Barta's bound for the XY model on a polyhedron of 20 triangles and 3 quadrilaterals

For 15 spins 1/2, H = Σ (−SᵢˣSⱼˣ − SᵢʸSⱼʸ) over 36 bonds: the path 1–2–…–15, 1–3, 1–5, 1–9, 2–4, 2–5, 3–9, 4–6, 4–9, 4–10, 5–8, 5–9, 6–11, 7–11, 7–12, 7–13, 7–15, 8–15, 10–15, 11–14, 11–15, 12–14, 13–15. Bound the lowest energy E with total Sᶻ = 1/2, and the step from E to the lowest energy with Sᶻ = 3/2.

Bounds are rounded outwards (lower ones down, upper ones up) unless marked “about”, and the stars' minima are rounded down. Errors and the step's range come from the printed bounds.

Every exchange element is −1/2, though the graph has odd loops, so E ≥ min Hψ/ψ for any ψ > 0 on the 6435 configurations with 7 spins down. If a counts antiparallel bonds, ψ = 1 has Hψ/ψ = −0.5a. As a is at most 24 and averages 36×2×7×8/(15×14) = 96/5, −12 ≤ E ≤ −9.600.

Take ψ = tᵃ with t = 1.09. Exchanging an antiparallel bond's spins adds −½t^(the change in a) to the diagonal energy. The worst configuration at each a:
a | configurations | down spins of the worst | Hψ/ψ
24 | 312 | {2,5,7,9,10,11,13} | −½(6 + 18t⁻²) ≥ −10.576
22 | 1236 | {2,4,7,8,9,11,12} | −½(5t² + 6 + 11t⁻²) ≥ −10.600
20 | 2040 | {3,4,7,8,9,11,12} | −½(10t² + 6 + 4t⁻²) ≥ −10.624
18 | 1740 | {4,5,6,9,10,12,13} | −½(3t⁴ + 10t² + 5) ≥ −10.558
16 | 771 | {1,2,3,6,7,11,12} | −½(6t⁴ + 10t²) ≥ −10.176
14 | 246 | {4…10} | −½(8t⁴ + 4t² + 2) ≥ −9.023
12 | 48 | {1,4,5,6,8,9,10} | −½(8t⁴ + 2t² + 2) ≥ −7.835
10 | 36 | {1,3,4,5,6,8,9} | −½(3t⁶ + 3t⁴ + t² + 3) ≥ −6.728
6 | 6 | {1…6,9} | −½(4t⁶ + 2t⁴) ≥ −4.766
So E ≥ −10.624. Raising t worsens the row a = 20, and lowering it a = 22. Numerically, those values of a hold 34% and 34% of the true state's weight.

For comparison, a star of d bonds with Sᶻ = m has its lowest level at −Δ/4 − ½√((d+1)²/4 + (Δ² − 1)m²) if |m| ≤ (d − 1)/2, where Δ = 0 is the zz coupling. Its polarized states, at Δd/4, lie higher. H is half the sum of the stars of 4 and 6 bonds around every site, with the minima −½√(2.5² − 1×0.5²) and −½√(3.5² − 1×0.5²), so E ≥ ½(−9×1.225 − 6×1.733) = −10.7115.

The eigenvector certifies −10.06597 ≤ E ≤ −10.06596. Barta's and Rayleigh's bounds, each optimized, with parameters counted after symmetry and errors relative to that upper end:
  tᵃ (1 parameter): −10.607 (5.4%) and −9.973 (0.92%)
  a factor per bond and site (6 parameters): −10.564 (4.9%) and −9.990 (0.75%)
  + pairs at distance 2 (12 parameters, 0.2 s): −10.175 (1.1%) and −10.06544 (0.0052%)
  + all pairs (14 parameters): −10.169 (1.0%) and −10.06546 (0.0050%)
Rayleigh's best t is about 1.128, and at its unrounded value Barta's bound is about −11.3.

With 6 spins down, such functions give [−9.844, −9.7106]. So by them alone the step lies between −9.844 + 10.06546 = 0.22146 and −9.7106 + 10.169 = 0.4584. That sector's eigenvector certifies [−9.71159, −9.71158], and the two eigenvectors narrow the difference to [0.35437, 0.35439].